Four charged spinless bosons on a sphere around a monopole

Four charged spinless bosons move on a continuous sphere of radius R = 0.2 bohr, pierced evenly by three flux quanta (all Landau levels, no Zeeman term). In units of R and ħ²/mR², and with kinetic momenta π, H = Σ½πᵢ² + ΣV over six pairs, with V = 0.2/r along the chord r. E is the lowest level with L = 0.

Bounds are rounded outwards (lower ones down, upper ones up). Gaps come from the printed numbers.

Shells l = 3/2, 5/2, 7/2, 9/2, … have energies 0.75, 3.25, 6.75, 11.25, … This symmetry first occurs in the configuration (3/2)⁴, and has 1, 1, 2, 1, 2, 1, 1, … multiplets at kinetic energies 3, 5.5, 8, 10.5, 11.5, 13, 13.5, … So r ≤ 2 gives E ≥ 3 + 6 × 0.1 = 3.6.

In Legendre polynomials 1/r = ΣPₖ and r = 4/3 − (4/5)P₁ − (4/21)P₂ − (4/45)P₃ − … By exchange symmetry and angular momentum J, that state and the first of some other symmetries have these numbers of pairs.
pair | J | ⟨1/r⟩ = ⟨P₀⟩ + ⟨P₁⟩ + … | ⟨r⟩ | L = 0 | L = 2 | L = 3 | L = 4
(3/2)², symmetric | 1 | 1 − 11/25 + 1/25 + 3/175 = 108/175 | 176/105 | 21/5 | 18/5 | 3 | 11/5
(3/2)², symmetric | 3 | 1 + 9/25 + 1/25 + 1/1225 = 1716/1225 | 2288/2205 | 9/5 | 12/5 | 3 | 19/5
For L = 0, first order is 3 + 0.2 × (2.5920 + 2.5215), so E ≤ 4.023. Bazley's V ≥ Π(ΠV⁻¹Π)⁻¹Π, with Π projecting on this configuration, puts 1/⟨r⟩ for ⟨1/r⟩, giving 3 + 0.2 × (2.5057 + 1.7347) ≈ 3.848. The untouched levels start at 5.5, so E ≥ 3.848.

Projecting V + c on all products under a kinetic cut leaves the others above cut − 6c. For example 1/(V + 3.7) ≈ 0.257 − 0.0114P₁ − 0.0102P₂ − 0.00924P₃ − … Against Rayleigh–Ritz there, relative to the Coulomb shift 1.01:
cut | multiplets | c | lower | upper | gap | time
10.5 | 4 | 1 | 3.966 | 4.009 | 4.3% | 50 ms
14 | 9 | 1.6 | 3.976 | 4.007 | 3.1% | 0.12 s
19.5 | 19 | 2.5 | 3.982 | 4.006 | 2.4% | 0.37 s
26.5 | 41 | 3.7 | 3.988 | 4.005 | 1.7% | 2.2 s
At the last cut c = 0 would give 3.963. Altogether 3.988 ≤ E ≤ 4.005. In the trial state's main configurations, the projected (and trial) state has weight 0.996 (0.995) in (3/2)⁴ and 0.003 (0.004) in (3/2)³(5/2), and its pairs average P₁ ≈ −0.203 (−0.203), P₂ ≈ 0.018 (0.015) and P₃ ≈ 0.013 (0.013).

The same method encloses those other symmetries' lowest levels.
symmetry | first in | first order | lowest level | against E
L = 2 | (3/2)⁴ | 3 + 0.2 × (2.2217 + 3.3620) ≈ 4.117 | [4.072, 4.101] | 0.067 to 0.113 above
L = 3 | (3/2)⁴ | 3 + 0.2 × (1.8514 + 4.2024) ≈ 4.211 | [4.146, 4.177] | 0.141 to 0.189 above
L = 4 | (3/2)⁴ | 3 + 0.2 × (1.3577 + 5.3231) ≈ 4.336 | [4.259, 4.297] | 0.254 to 0.309 above